Bounds on the spin states of a linear bridge between two t₂g² ions

The cluster has eight orbitals and eight electrons, with model parameters in eV:
- ion A: orbitals xz, yz and xy at ε = −8; U = 8, J = 1
- ligand L: orbitals x and y at ε = 0; no interaction
- ion B: orbitals xz, yz and xy at ε = −8; U = 8, J = 1
Each atom has Σ εᵢnᵢ + U Σ nᵢ↑nᵢ↓, plus Kanamori's (U − 5J/2)nᵢnⱼ − 2J Sᵢ·Sⱼ + J(c†ᵢ↑c†ᵢ↓cⱼ↓cⱼ↑ + h.c.) for each pair of its orbitals. The hopping −t Σσ (c†ᵢσ cⱼσ + h.c.) has t = 0.9 for A(xz)–L(x), A(yz)–L(y), B(xz)–L(x) and B(yz)–L(y).

E(S) is this finite model's lowest energy with total spin S, measured from −22 eV, the rounded minimum without hopping. Which spin is lowest, and how much of the Hilbert space does a proof need?

Bounds are rounded outwards (lower ones down, upper ones up, after a tiny safety margin that can shift even round values). Differences and percentages come from the printed numbers.

Write n(s) for an atom with n electrons and spin s. The atomic multiplets used below are
- A: 2(1) at −11; 3(3/2) at −9; 3(1/2) at −6 and −4; 4(1) at 3
- L: 0 for any filling
- B: 1(1/2) at −8; 2(1) at −11; 2(0) at −9; 3(3/2) at −9; 3(1/2) at −6 and −4

Sort the states of spin S into classes by the multiplet on each atom, merging classes that differ by a symmetry of the bond pattern. If a state's parts have lengths xₖ, then ⟨H⟩ ≥ Σ fₖxₖ² − 2Σ τₖₗxₖxₗ, where fₖ is class k's atomic energy and τₖₗ, for l < k, is the norm of the hopping between two classes. So this comparison matrix's lowest eigenvalue bounds E(S) from below. H also conserves the parity of the electron count in each of {A(xz), L(x), B(xz)}, {A(yz), L(y), B(yz)}, A(xy) and B(xy), so each parity sector can have its own matrix, and E(S) is at least the least of their bounds. Numerically a lowest state lies in (odd, odd, odd, odd) for S = 0, 1 and 2. There the matrix has 36 classes for S = 0, 44 classes for S = 1 and 27 classes for S = 2, of which the table lists the main ones.

class | A L B | f | τ to earlier rows, S = 0 | τ to earlier rows, S = 1 | τ to earlier rows, S = 2 | x² at the bound, S = 2 | true weight
1 | 2(1) 4(0) 2(1) | 0 | – | – | – | 0.465 | 0.593
2 | 2(1) 4(0) 2(0) | 2 | no such state | – | no such state | – | –
3 | 3(3/2) 3(1/2) 2(1) | 2 | 1.47 to 1 | 1.47 to 1 | 1.47 to 1 | 0.351 | 0.289
4 | 3(3/2) 2(0) 3(3/2) | 4 | 1.27 to 3 | 1.27 to 3 | 1.27 to 3 | 0.020 | <10⁻⁵
5 | 3(3/2) 2(1) 3(3/2) | 4 | 1.64 to 3 | 1.80 to 3 | 1.94 to 3 | 0.048 | 0.041
6 | 3(3/2) 3(1/2) 2(0) | 4 | no such state | 1.04 to 2 | – | 0.005 | 0.002
7 | 3(1/2) 3(1/2) 2(1) | 5 | 1.37 to 1 | 1.37 to 1, 1.42 to 2 | 1.37 to 1 | 0.039 | 0.036
8 | 3(3/2) 4(0) 1(1/2) | 5 | no such state | 1.56 to 3, 0.900 to 6 | 1.56 to 3, 0.900 to 6 | 0.022 | 0.013
9 | 3(1/2) 3(1/2) 2(1) | 7 | 0.900 to 1 | 0.900 to 1, 0.636 to 2 | 0.900 to 1 | 0.008 | 0.009
10 | 3(3/2) 2(0) 3(1/2) | 7 | no such state | 1.10 to 3, 0.900 to 6, 0.900 to 7 | 1.10 to 3, 0.900 to 6, 0.900 to 7 | 0.013 | 0.007
11 | 3(3/2) 2(1) 3(1/2) | 7 | 0.900 to 3, 1.47 to 7 | 0.900 to 3, 1.35 to 6, 1.47 to 7 | 0.900 to 3, 1.35 to 6, 1.16 to 7 | 0.012 | 0.002
12 | 3(3/2) 2(0) 3(1/2) | 9 | no such state | 0.779 to 3, 0.450 to 6, 0.900 to 9 | 0.779 to 3, 0.450 to 6, 0.900 to 9 | 0.003 | 0.002
13 | 4(1) 2(0) 2(1) | 14 | 1.27 to 3, 0.900 to 7, 0.779 to 9 | 1.27 to 3, 0.900 to 7, 0.779 to 9 | 1.27 to 3, 0.900 to 7, 0.779 to 9 | 0.005 | 0.003
14 | 4(1) 2(1) 2(1) | 14 | 0.520 to 3, 0.972 to 7, 0.636 to 9 | 0.900 to 3, 1.19 to 7, 0.779 to 9 | 0.900 to 3, 0.972 to 7, 0.636 to 9 | 0.003 | 0.001
the rest | … | … | … | … | … | 0.006 | 0.002

With their entries unrounded, the whole matrices' lowest eigenvalues are at least −1.479, −1.911 and −1.795. Next, keep all states below a cut in f. Alone they give an upper bound. Keeping their coupling to the rest, whose own block is replaced by floors from its comparison matrix, gives a lower bound. For S = 2 the cuts keep 9, 33, 125, 245 and 399 of 720 states. The last row is a verified diagonalization, and the others took 79 s in all.

method | E(0) | E(1) | E(2)
classes by charge alone | ≥ −2.419 | ≥ −2.331 | ≥ −2.120
classes by multiplet | ≥ −1.612 | ≥ −2.167 | ≥ −1.960
classes by multiplet and parity | ≥ −1.479 | ≥ −1.911 | ≥ −1.795
cut at 1 eV | [−1.479, 0.001] | [−1.911, 0.001] | [−1.795, 0.001]
cut at 3 eV | [−1.479, −0.777] | [−1.838, −0.777] | [−1.795, −0.777]
cut at 6 eV | [−1.426, −1.135] | [−1.509, −1.170] | [−1.556, −1.234]
cut at 10 eV | [−1.332, −1.223] | [−1.389, −1.277] | [−1.483, −1.372]
cut at 16 eV | [−1.297, −1.284] | [−1.358, −1.337] | [−1.461, −1.430]
all states | [−1.2949, −1.2948] | [−1.3550, −1.3549] | [−1.4585, −1.4584]

For S = 2 the multiplet bound in the sector shown misses the last row's upper end by 0.3366 eV, or 23% of |E(2)|, which measures the gain from hopping. Making the true state's couplings between classes all negative changes nothing, so the slack comes from its parts not attaining the norms and floors. The ground state is a quintet, as the same diagonalization puts the spins not shown at or above 1.09 eV, and the triplet is 103.4 to 103.6 meV higher. Given its upper bound, the rows down to the cut at 10 eV already exclude the other spins shown. Comparing the bounds by multiplet and parity with each other would wrongly favour S = 1. Successive intervals from S = 0 are in the ratio 1 : 1.72, where a Heisenberg coupling gives 1 : 2 and pure double exchange gives equal ones.

With every hopping scaled, the bound by multiplet and parity and a Lanczos vector give these brackets.

factor | E(0) | E(1) | E(2) | width/|E(2)|
0.25 | [−0.0983, −0.0967] | [−0.1011, −0.0971] | [−0.1006, −0.0979] | 2.8%
0.5 | [−0.390, −0.369] | [−0.433, −0.375] | [−0.424, −0.386] | 9.8%
1.5 | [−3.063, −2.535] | [−4.225, −2.724] | [−3.822, −2.988] | 28%
2 | [−5.009, −4.014] | [−7.062, −4.358] | [−6.174, −4.779] | 29%